Moment hierarchy for the transverse-field Ising ferromagnet on the anisotropic honeycomb lattice, J = (−0.8, −1), h = 1.5

Spins 1/2 with Pauli matrices X, Y, Z sit on the infinite anisotropic honeycomb lattice. Its 2D cell has two sites (A1, A2), and A2(−1,0) is A2 shifted by (−1,0) cells. Each cell's three bonds form two symmetry classes:
class 1, J₁ = −0.8: A1–A2, A1–A2(−1,0) (making chains)
class 2, J₂ = −1: A1–A2(0,−1) (making dimers)
H = Σ J ZᵢZⱼ − h Σ Xᵢ counts each bond once, with h = 1.5. Bound the ground-state energy per site, e.

Bounds and proved ranges are rounded outwards (lower ends down, upper ends up), and a tiny safety margin can shift even round values. Gaps and percentages come from the printed numbers.

Let z₁, z₂ be the means of ⟨ZZ⟩ over each class and x that of ⟨X⟩ over the sites. Then e = −0.8 z₁ − 0.5 z₂ − 1.5 x. A site's X term anticommutes with its half of its bonds, of norm 1.3. Their squares add, so e ≥ −√(1.5² + 1.3²) ≥ −1.9850.

Any state bounds e from above. These repeat a unit along the given cell vectors, perhaps with commuting or disjoint gates on top, so that interval arithmetic can evaluate them on the infinite lattice.
optimized unit | repeated by | e ≤
two unentangled spins | (1,0) (0,1) | −1.7326
two spins with 3 commuting gates exp(−iθSᶻSᶻ), one a bond, in local axes | (1,0) (0,1) | −1.7515
one 16-site cluster | (3,−2) (1,2) | −1.7484
one 16-site cluster joined by four 4-site gates | (2,0) (2,−4) | −1.7540

The matrix ⟨P†Q⟩ over any list of operators is positive semidefinite in every state. A ground state averaged over symmetries keeps its energy, so entries can be equated under translations and 4 point operations, and many vanish or coincide by spin symmetries and time reversal. Optimizing over the remaining entries, or moments, is a semidefinite program, whose dual certificate is verified in interval arithmetic. The list is centred on A1, with 1 included, and reach is the sum of an operator's sites' distances from the centre, in bonds. For example, with A1, A2, A2(0,−1), A2(−1,0) as sites 0 to 3, the matrix's real part includes
P \ Q | Z₀ | Z₁ | Z₂ | Z₃ | iY₀
Z₀ | 1 | z₁ | z₂ | z₁ | x
Z₁ | z₁ | 1 | ⟨Z₁Z₂⟩ | ⟨Z₁Z₃⟩ | 0
Z₂ | z₂ | ⟨Z₁Z₂⟩ | 1 | ⟨Z₁Z₂⟩ | 0
Z₃ | z₁ | ⟨Z₁Z₃⟩ | ⟨Z₁Z₂⟩ | 1 | 0
iY₀ | x | 0 | 0 | 0 | 1

rung | operators added (how many) | moments | e ≥ | relative gap to −1.7540 | uncertified z₁, z₂, x | seconds
1 | X, Y, Z to reach 1 (12); H's own bond strings to reach 1 (3) | 16 | −1.8512 | 5.5% | 0.62, 0.63, 0.69 | <0.1
2 | X, Y, Z to reach 3 (57); H's own bond strings to reach 3 (9) | 119 | −1.7925 | 2.2% | 0.62, 0.64, 0.65 | <0.1
3 | other Pauli strings on bonds to reach 3 (72) | 473 | −1.7671 | 0.75% | 0.59, 0.61, 0.66 | 0.1
4 | products of spins two steps apart to reach 2 (81) | 1020 | −1.7645 | 0.60% | 0.59, 0.61, 0.66 | 0.5
5 | three-spin products to reach 2 (81) | 1266 | −1.7633 | 0.53% | 0.59, 0.60, 0.66 | 1
6 | X, Y, Z to reach 6 (192); other Pauli strings on bonds to reach 5 (168); three-spin products to reach 3 (243) | 6751 | −1.7577 | 0.21% | 0.60, 0.61, 0.65 | 84
Three-spin products live on connected triples.

Starting from rung 5's −1.7633, each group of operators is either dropped or extended by one shell, and the extensions' gains were used to choose rung 6:
operators | e ≥ if dropped | next reach (how many) | moments | e ≥ if extended
X, Y, Z | −1.7699 | 4 (93) | 1950 | −1.7610
H's own bond strings | −1.7634 | 5 (21) | 1517 | −1.7633
other Pauli strings on bonds | −1.7656 | 5 (168) | 2755 | −1.7616
products of spins two steps apart | −1.7644 | not run | – | –
three-spin products | −1.7645 | 3 (243) | 1929 | −1.7621
Dropping X, Y, Z costs most, 0.0066 or 71% of that rung's gap. Of the extensions that were run, that of X, Y, Z gains most, 0.0023 or 25% of that rung's gap. Adding other Pauli strings on bonds gained 0.0254 at first, but only 0.0023 of that is lost by dropping them now.

Rung 6 raises the −1.9850 found by hand to −1.7577, with a separate certificate that isn't printed. So −1.7577 ≤ e ≤ −1.7540, which is 0.0214 to 0.0251 below the unentangled state's −1.7326. Quantum Monte Carlo on 968 sites at temperature 1/10 gives an uncertified −1.7540 ± 0.0004. Minimizing and maximizing a mean under rung 5 and e ≤ −1.7540 bounds it too.
symmetry-averaged mean | rung 6, uncertified | best trial state | proved range
z₁ | 0.596 | 0.607 | 0.456 to 0.700
z₂ | 0.613 | 0.622 | 0.475 to 0.714
x | 0.649 | 0.638 | 0.560 to 0.762
ZZ on A1–A1(1,0) (2 steps) | 0.552 | not run | 0.372 to 0.679
ZZ on A1–A1(0,1) (2 steps) | 0.555 | not run | 0.386 to 0.679
ZZ on A1–A2(1,−1) (3 steps) | 0.546 | not run | 0.360 to 0.679
ZZ on A1–A2(−1,1) (3 steps) | 0.546 | not run | not run
ZZ on A1–A1(1,1) (4 steps) | 0.539 | not run | not run

At other values of h, rung 5 and a state with commuting gates, its repeating unit and angles chosen afresh for each row, give these bounds, beside the rung's uncertified means:
h | e ≥ | e ≤ | relative gap | z₁ | z₂ | x | ZZ on A1–A1(1,0)
0 | −1.3001 | −1.2999 | 0.015% | 1.00 | 1.00 | 0.00 | 1.00
0.5 | −1.3484 | −1.3483 | 0.0074% | 0.96 | 0.96 | 0.19 | 0.96
1 | −1.4979 | −1.4959 | 0.13% | 0.84 | 0.84 | 0.41 | 0.83
2 | −2.1565 | −2.1329 | 1.1% | 0.28 | 0.32 | 0.89 | 0.17
2.5 | −2.6184 | −2.6085 | 0.38% | 0.18 | 0.22 | 0.95 | 0.06
3.5 | −3.5826 | −3.5793 | 0.092% | 0.12 | 0.15 | 0.98 | 0.02